The one-dimensional soft-Coulomb model of [H–He–H–H]²⁺

Three electrons on a continuous line repel by w(r) = 1/√(r² + 1), in atomic units. Fixed nuclei of charges 1, 2, 1 and 1 at x = −2.25, −0.75, 0.75 and 2.25 attract each with v(x) = −1/√((x + 2.25)² + 1) − 2/√((x + 0.75)² + 1) − 1/√((x − 0.75)² + 1) − 1/√((x − 2.25)² + 1). E is the lowest doublet, and E′ the lowest quartet. Nuclear repulsion is not included.

Bounds, including those on v and orbital energies, are rounded outwards (lower ones down, upper ones up). Gaps come from the printed numbers.

Cutting the line at ±10 with Neumann conditions can only lower E, and v ≥ −0.517 outside. With one, two or three electrons out there, their repulsion dropped and the rest bounded as below, the energy is at least −5.336 − 0.517 = −5.853, −3.017 − 2 × 0.517 = −4.051 or −3 × 0.517 = −1.551. So a lower bound for |x| < 10 holds on the whole line, up to −5.853.

At the nuclei, v(−2.25) = −1 − 2/√3.25 − 1/√10 − 1/√21.25 = −2.643, v(−0.75) = −1/√3.25 − 2 − 1/√3.25 − 1/√10 = −3.426, v(0.75) = −1/√10 − 2/√3.25 − 1 − 1/√3.25 = −2.980 and v(2.25) = −1/√21.25 − 2/√10 − 1/√3.25 − 1 = −2.404. Inside the cuts, orbitals 1 to 4 have energies of at least −3.017, −2.410, −1.918, −1.462. Dropping w gives E ≥ −2 × 3.017 − 2.410 = −8.444.

A preliminary trial state gives E ≤ −6.77. Bazley's inequality w ≥ P[P(w + c)⁻¹P]⁻¹P − c holds for any projection P and shift c > 0. If P keeps the orbital products with energy under the cutoff −6.77 + 3c, all others stay at or above −6.77, and a finite matrix gives the bound. Projected singly, the pairs in the orbitals (1,1,2), even or odd under exchange, would trade means for harmonic means:
pair | number | ⟨w⟩ | 1/⟨1/(w + 0.2)⟩ − 0.2
(1,1) even | 1 | 0.735 | 0.682
(1,2) odd | 1.5 | 0.580 − 0.112 ≈ 0.468 | 0.433
(1,2) even | 0.5 | 0.580 + 0.112 ≈ 0.692 | 0.628
First order is about −8.444 + 0.735 + 1.5 × 0.468 + 0.5 × 0.692 ≈ −6.661. The cutoff −6.17 keeps 24 doublets and gives −6.787. The best trial state's main configurations in the first eight orbitals have these uncertified weights.
orbitals | energy | in that matrix's lowest state | in the best trial state
(1,1,2) | −2 × 3.017 − 2.410 = −8.444 | 0.8757 | 0.8692
(1,2,3) | −3.017 − 2.410 − 1.918 = −7.345 | 0.0501 | 0.0532
(1,1,4) | −2 × 3.017 − 1.462 = −7.496 | 0.0415 | 0.0439
(1,1,3) | −2 × 3.017 − 1.918 = −7.952 | 0.0290 | 0.0289
(1,2,4) | −3.017 − 2.410 − 1.462 = −6.889 | 0.0006 | 0.0007
(1,2,2) | −3.017 − 2 × 2.410 = −7.837 | 0.0009 | 0.0007
(2,3,3) | −2.410 − 2 × 1.918 = −6.246 | 0.0005 | 0.0006
all others | – | 0.0017 | 0.0028

Rayleigh–Ritz with walls at ±10 gives upper bounds, and gaps are relative to w's effect, 1.67.
c | cutoff | Neumann states | lower | upper | gap | time
0.2 | −6.17 | 24 | −6.787 | −6.775 | 0.72% | 90 ms
0.5 | −5.27 | 66 | −6.7809 | −6.7764 | 0.27% | 90 ms
1 | −3.77 | 223 | −6.7784 | −6.7771 | 0.078% | 0.17 s
2 | −0.77 | 1067 | −6.77764 | −6.77746 | 0.011% | 1.0 s
So −6.77764 ≤ E ≤ −6.77746. Removing electrons in turn (the least spin is lowest, by Lieb–Mattis) leaves [H–He–H–H]³⁺ in [−5.33532, −5.33531], costing 1.44214 to 1.44233, then [H–He–H–H]⁴⁺ in [−3.01694, −3.01693], costing 2.31837 to 2.31839.

The same method encloses the other state.
state | bound without w (inside the cuts) | main orbitals and weight | lower | upper | minus E
lowest quartet | −7.345 | (1,2,3), 93% | −6.118381 | −6.118342 | [0.659079, 0.659298]

Moving the four nuclei gives:
spacings | nuclear repulsion | that plus E | E′ − E
0.5, 0.5, 0.5 | 5w(0.5) + 3w(1) + w(1.5) = 7.1482 | [−1.23908, −1.23864] | [1.43454, 1.43540]
1, 1, 1 | 5w(1) + 3w(2) + w(3) = 5.1934 | [−2.37220, −2.37158] | [1.00390, 1.00482]
1.5, 1.5, 1.5 | 5w(1.5) + 3w(3) + w(4.5) = 3.939115 | [−2.83853, −2.83834] | [0.659079, 0.659298]
2, 2, 2 | 5w(2) + 3w(4) + w(6) = 3.1281 | [−3.00022, −2.99934] | [0.44651, 0.44765]
3, 3, 3 | 5w(3) + 3w(6) + w(9) = 2.1848 | [−3.0176, −3.0160] | [0.25727, 0.25933]
The total falls at each step outwards.